The best order of 7 unequal ions in a linear harmonic trap

7 classical particles move on the x axis: 5 of kind A (charge q = 1, trap energy 0.5x²), 1 of kind B (charge q = 3, trap energy 1.5x²) and 1 of kind C (charge q = 9, trap energy 4.5x²). A pair at distance r adds qq′/r. Find the order in the ground state, and enclose its energy E₀.

Bounds, including the cost of other orders, are rounded outwards (lower ones down, upper ones up), and the closest rival's energy down and its slack up. Percentages come from the printed bounds.

Clusters first. Write each trap energy as kx²/2. The k total 17, so Lagrange's identity bounds the trap energy below by Σ_pairs kk′r²/34, and each pair can be minimized alone.
pair | number | energy | best r | minimum
AA | 10 | (1/34)r² + 1/r | 2.571 | 0.5834
AB | 5 | (3/34)r² + 3/r | 2.571 | 1.7501
AC | 5 | (9/34)r² + 9/r | 2.571 | 5.2503
BC | 1 | (27/34)r² + 27/r | 2.571 | 15.7509
So E₀ ≥ 56.58. The sum of a triple's three such pair energies has the minimum (certified as below) AAA 1.9526 (×10), ABA 4.3774 (×10), ACA 11.4340 (×10), ACB 23.7117 (×5). Each pair lies in 5 triples, and dividing the total by 5 gives E₀ ≥ 59.23. The 35 clusters of 4, divided by 10, give 62.46. The 21 clusters of 5, divided by 10, give 64.78.

In a fixed order each pair energy is convex in x′ − x, so it lies above its tangent at trial positions, a constant force qq′/r². The particles then decouple. With G the net force on one from the others, minimizing kx²/2 − Gx gives E ≥ E_trial − Σ (kx − G)²/(2k) for that whole order. Take AAACBAA at −3.3, −2.52, −1.82, −0.32, 1.53, 2.54, 3.33. For each later particle, a row gives the distance, the pair energy and the force on that particle.
A₁ | 0.78, 1.28205, 1.644 | 1.48, 0.67568, 0.457 | 2.98, 3.02013, 1.013 | 4.83, 0.62112, 0.129 | 5.84, 0.17123, 0.029 | 6.63, 0.15083, 0.023
A₂ | 0.7, 1.42857, 2.041 | 2.2, 4.09091, 1.86 | 4.05, 0.74074, 0.183 | 5.06, 0.19763, 0.039 | 5.85, 0.17094, 0.029
A₃ | 1.5, 6, 4 | 3.35, 0.89552, 0.267 | 4.36, 0.22936, 0.053 | 5.15, 0.19417, 0.038
C₄ | 1.85, 14.59459, 7.889 | 2.86, 3.14685, 1.1 | 3.65, 2.46575, 0.676
B₅ | 1.01, 2.9703, 2.941 | 1.8, 1.66667, 0.926
A₆ | 0.79, 1.26582, 1.602
particle | G | kx | slack
A₁ | −3.295 | −3.3 | 1.3×10⁻⁵
A₂ | −2.508 | −2.52 | 7.2×10⁻⁵
A₃ | −1.86 | −1.82 | 0.00080
C₄ | −2.792 | −2.88 | 0.00043
B₅ | 4.601 | 4.59 | 2.0×10⁻⁵
A₆ | 2.56 | 2.54 | 0.00020
A₇ | 3.294 | 3.33 | 0.00065
The rows' pair energies sum to 5.92104 + 6.62879 + 7.31905 + 20.20719 + 4.63697 + 1.26582, and the trap adds 23.01880. The minimum for AAACBAA is therefore in [68.9954, 68.9977].

trial for AAACBAA | lower | upper | gap/E₀
equal spacing 1.1 from −3.4, matched to the equilibrium | −5 | 76 | 117%
equilibrium rounded to 0.1 | 68.917 | 69.017 | 0.14%
equilibrium rounded to 0.01 | 68.9954 | 68.9977 | 0.0033%
equilibrium rounded to 0.001 | 68.997260 | 68.997346 | 0.00012%
Measured from the final upper bound, the cluster bounds leave 18%, 14%, 9.5% and 6.1%.

The closest rival, AAACABA, taken at −3.3, −2.52, −1.83, −0.32, 1.11, 2.07, 3.24, has the unbalanced forces 0.001, −0.045, 0.094, −0.138, 0.059, 0.024, −0.025, so it can't go below its energy less its slack, 69.155 − 0.009 = 69.146. Certifying all 21 orders (up to reflection) at their equilibria, in interval arithmetic, took 0.04 s. The table has the lowest 14 and the highest two.
rank | order | spacings | E, at least
1 | AAACBAA | 0.78, 0.70, 1.50, 1.85, 1.01, 0.78 | 68.997339
2 | AAACABA | 0.78, 0.70, 1.50, 1.44, 0.96, 1.16 | 69.154
3 | AAAACBA | 0.75, 0.65, 0.63, 1.42, 1.92, 1.20 | 69.250
4 | AABACAA | 0.77, 0.98, 0.91, 1.40, 1.63, 0.84 | 69.456
5 | AAABCAA | 0.75, 0.65, 0.91, 1.80, 1.64, 0.84 | 69.473
6 | AAAACAB | 0.75, 0.65, 0.63, 1.42, 1.49, 1.03 | 69.678
7 | AAACAAB | 0.78, 0.70, 1.50, 1.40, 0.62, 0.95 | 69.779
8 | AACAABA | 0.84, 1.63, 1.36, 0.59, 0.89, 1.14 | 69.816
9 | AAAAACB | 0.74, 0.62, 0.58, 0.59, 1.36, 2.04 | 70.29
10 | AACAAAB | 0.84, 1.63, 1.35, 0.57, 0.57, 0.92 | 70.53
11 | AAABACA | 0.74, 0.64, 0.89, 0.88, 1.38, 1.88 | 70.55
12 | AAAABCA | 0.73, 0.62, 0.58, 0.85, 1.77, 1.88 | 70.69
13 | AABAACA | 0.76, 0.96, 0.84, 0.58, 1.34, 1.87 | 70.74
14 | ABAAACA | 1.13, 0.85, 0.55, 0.56, 1.33, 1.87 | 71.19
20 | ABAAAAC | 1.12, 0.83, 0.53, 0.51, 0.54, 1.31 | 73.38
21 | BAAAAAC | 0.88, 0.54, 0.51, 0.51, 0.53, 1.30 | 74.18
The first equilibrium's energy is at most 68.997340. So 68.997339 ≤ E₀ ≤ 68.997340, and the ground state is AAACBAA. Any inequivalent order costs at least 0.15 more, about 0.22% of E₀.